One electron on the bare nuclei of C₄H₈ (SMILES CC1CC1)

The 12 nuclei of C₄H₈ are fixed by this idealized Z-matrix, in bohr and degrees:
C1
C2 C1 2.8
C3 C2 2.85 C1 120
C4 C3 2.85 C2 60 C1 110
H5 C1 2.05 C2 110 C3 85
H6 C1 2.05 C2 112 C3 −35
H7 C1 2.05 C2 110 C3 −155
H8 C2 2.05 C1 112 H5 −60
H9 C3 2.05 C2 119 C4 −105
H10 C3 2.05 C2 118 C4 110
H11 C4 2.05 C2 118 C3 −110
H12 C4 2.05 C2 119 C3 105
One nonrelativistic electron in ℝ³ has H = −½Δ − Σ Zᵢ/rᵢ in atomic units. We enclose the deepest levels of this ion, C₄H₈³¹⁺.

Bounds are rounded outwards (lower ones down, upper ones up). Percentages come from the printed numbers.

Near a nucleus Z, the other 11 attract by Φ + U₁ + U₂ + …, where the multipole Uₗ has the angular mean square (Mₗrˡ)²/(2l+1), so M₁ is the field. Its 1s level should be near e = −Z²/2 − Φ. Distances are shown rounded, but all sums use them unrounded.
C1: Φ = 6/2.8 + 6/4.89 + 6/4.90 + 3×1/2.05 + 1/4.04 + 1/5.28 + 1/6.56 + 1/6.57 + 1/5.30 ≈ 6.986, so e ≈ −24.986. The fields, 0.77 from C2, 0.25 from C3, 0.25 from C4, 0.24 from H5 and 7 more, combine to M₁ = 1.11; M₂ = 0.251 and M₃ = 0.208.
C2: Φ = 6/2.8 + 2×6/2.85 + 2×1/3.996 + 1/4.04 + 1/2.05 + 2×1/4.24 + 2×1/4.22 ≈ 8.534, so e ≈ −26.534. The fields, 0.77 from C1, 0.74 from C3, 0.74 from C4, 0.24 from H8 and 7 more, combine to M₁ = 0.950; M₂ = 0.390 and M₃ = 0.232.
C3: Φ = 6/4.89 + 2×6/2.85 + 1/5.77 + 1/5.19 + 1/6.53 + 1/4.22 + 2×1/2.05 + 1/4.26 + 1/4.18 ≈ 7.643, so e ≈ −25.643. The fields, 0.74 from C2, 0.74 from C4, 0.25 from C1, 0.24 from H9 and 7 more, combine to M₁ = 1.38; M₂ = 0.335 and M₃ = 0.192.
C4: Φ = 6/4.90 + 2×6/2.85 + 1/6.54 + 1/5.21 + 1/5.77 + 1/4.21 + 1/4.18 + 1/4.26 + 2×1/2.05 ≈ 7.640, so e ≈ −25.640. The fields, 0.74 from C2, 0.74 from C3, 0.25 from C1, 0.24 from H11 and 7 more, combine to M₁ = 1.38; M₂ = 0.335 and M₃ = 0.192.

Cutting space into disjoint balls and their exterior, with Neumann conditions, lowers every level. For a nucleus alone in a ball of radius d, the slopes of hydrogen's regular s and p solutions at Zd give floors, in units of Z²: C (d = 0.9) has its first two levels above −0.504×36 and −0.183×36; H (d = 0.6) has no level under −2.557. In C2's ball the others attract by at most Σ Z/(distance − 0.9) ≈ 6/1.9 + 2×6/1.95 + 2×1/3.10 + 1/3.14 + 1/1.15 + 2×1/3.34 + 2×1/3.32, which rounds up to 12.4. The exterior's potential is harmonic, so it is lowest on some ball's surface. For each ball, here are that attraction, the floors under its first two levels, and the floor under the potential on its surface.
ball | others | first | second | surface
C1 | 9.9 | −28.1 | −16.5 | −16.6
C2 | 12.4 | −30.6 | −19.0 | −19.1
C3, C4 | 11.0 | −29.2 | −17.6 | −17.7
H8 (the worst H) | 10.8 | −13.4 | – | −12.5
So at most 4 levels lie under ρ = −19.1, set by C2's surface, and the ground energy is at least −30.6, against −512 for the united atom.

With that count, Temple's lower bound lies about σ²/(−19.1 − e) under the energy of a trial function with variance σ². A plain 1s has σ² ≈ M₁²/Z² + 9M₂²/2Z⁴ + 45M₃²/Z⁶. The factor 1 + Σ Uₗ(1/(lZ²) + r/((l+1)Z)), over l ≤ L, cancels those multipoles and gains about 9M₁²/4Z⁴ + 15M₂²/2Z⁶ + 525M₃²/8Z⁸.
C1: σ² ≈ 1.11²/36 + 0.251²/288 + 0.208²/1037 ≈ 0.034, and with every remainder bounded it is at most 0.035, costing 0.035/5.89 = 0.0059. Polarizing gains 0.0021 + 1.0×10⁻⁵ + 1.7×10⁻⁶, and leaves σ² ≤ 0.00047, 0.00012, 5.8×10⁻⁵ for L = 1, 2, 3.
C2: σ² ≈ 0.950²/36 + 0.390²/288 + 0.232²/1037 ≈ 0.026, and with every remainder bounded it is at most 0.026, costing 0.026/7.43 = 0.0035. Polarizing gains 0.0016 + 2.4×10⁻⁵ + 2.1×10⁻⁶, and leaves σ² ≤ 0.00067, 9.3×10⁻⁵, 2.9×10⁻⁵ for L = 1, 2, 3.
C3: σ² ≈ 1.38²/36 + 0.335²/288 + 0.192²/1037 ≈ 0.053, and with every remainder bounded it is at most 0.054, costing 0.054/6.54 = 0.0083. Polarizing gains 0.0033 + 1.8×10⁻⁵ + 1.4×10⁻⁶, and leaves σ² ≤ 0.00080, 0.00016, 0.00011 for L = 1, 2, 3.
C4: σ² ≈ 1.38²/36 + 0.335²/288 + 0.192²/1037 ≈ 0.053, and with every remainder bounded it is at most 0.054, costing 0.054/6.54 = 0.0083. Polarizing gains 0.0033 + 1.8×10⁻⁵ + 1.4×10⁻⁶, and leaves σ² ≤ 0.00080, 0.00016, 0.00011 for L = 1, 2, 3.

Lehmann's method treats the 4 functions together: if (H−λ)(H−ρ) is negative on the span of m of them, m levels lie between λ and ρ. Terms between sites are bounded by Cauchy–Schwarz. This and Ritz's upper bounds take 0.5 s of interval arithmetic. The table has each level's enclosure without polarization, its widths before rounding as L grows, and the best enclosure.
level | near | L=0 | widths at L=1, 2, 3 | best | width/Φ
1 | C2 | [−26.5380, −26.5344] | 9×10⁻⁵, 1×10⁻⁵, 4×10⁻⁶ | [−26.536076, −26.536071] | 6×10⁻⁵%
2 | C3 | [−25.6510, −25.6426] | 0.0002, 0.0001, 0.0001 | [−25.6461, −25.6459] | 0.003%
3 | C4 | [−25.6480, −25.6396] | 0.0002, 0.0001, 0.0001 | [−25.64309, −25.64298] | 0.001%
4 | C1 | [−24.9918, −24.9857] | 8×10⁻⁵, 2×10⁻⁵, 1×10⁻⁵ | [−24.987944, −24.987934] | 0.0001%

Only the rounding of the Z-matrix makes Φ differ within {C3, C4}, which symmetry would make equivalent. The C levels spread over at least 1.54, from C2 up to C1. To more digits C3's e is in [−25.6426571, −25.6426570], so level 2 lies between 0.00324 and 0.00345 below it. The balls' −30.6 was 15% too low.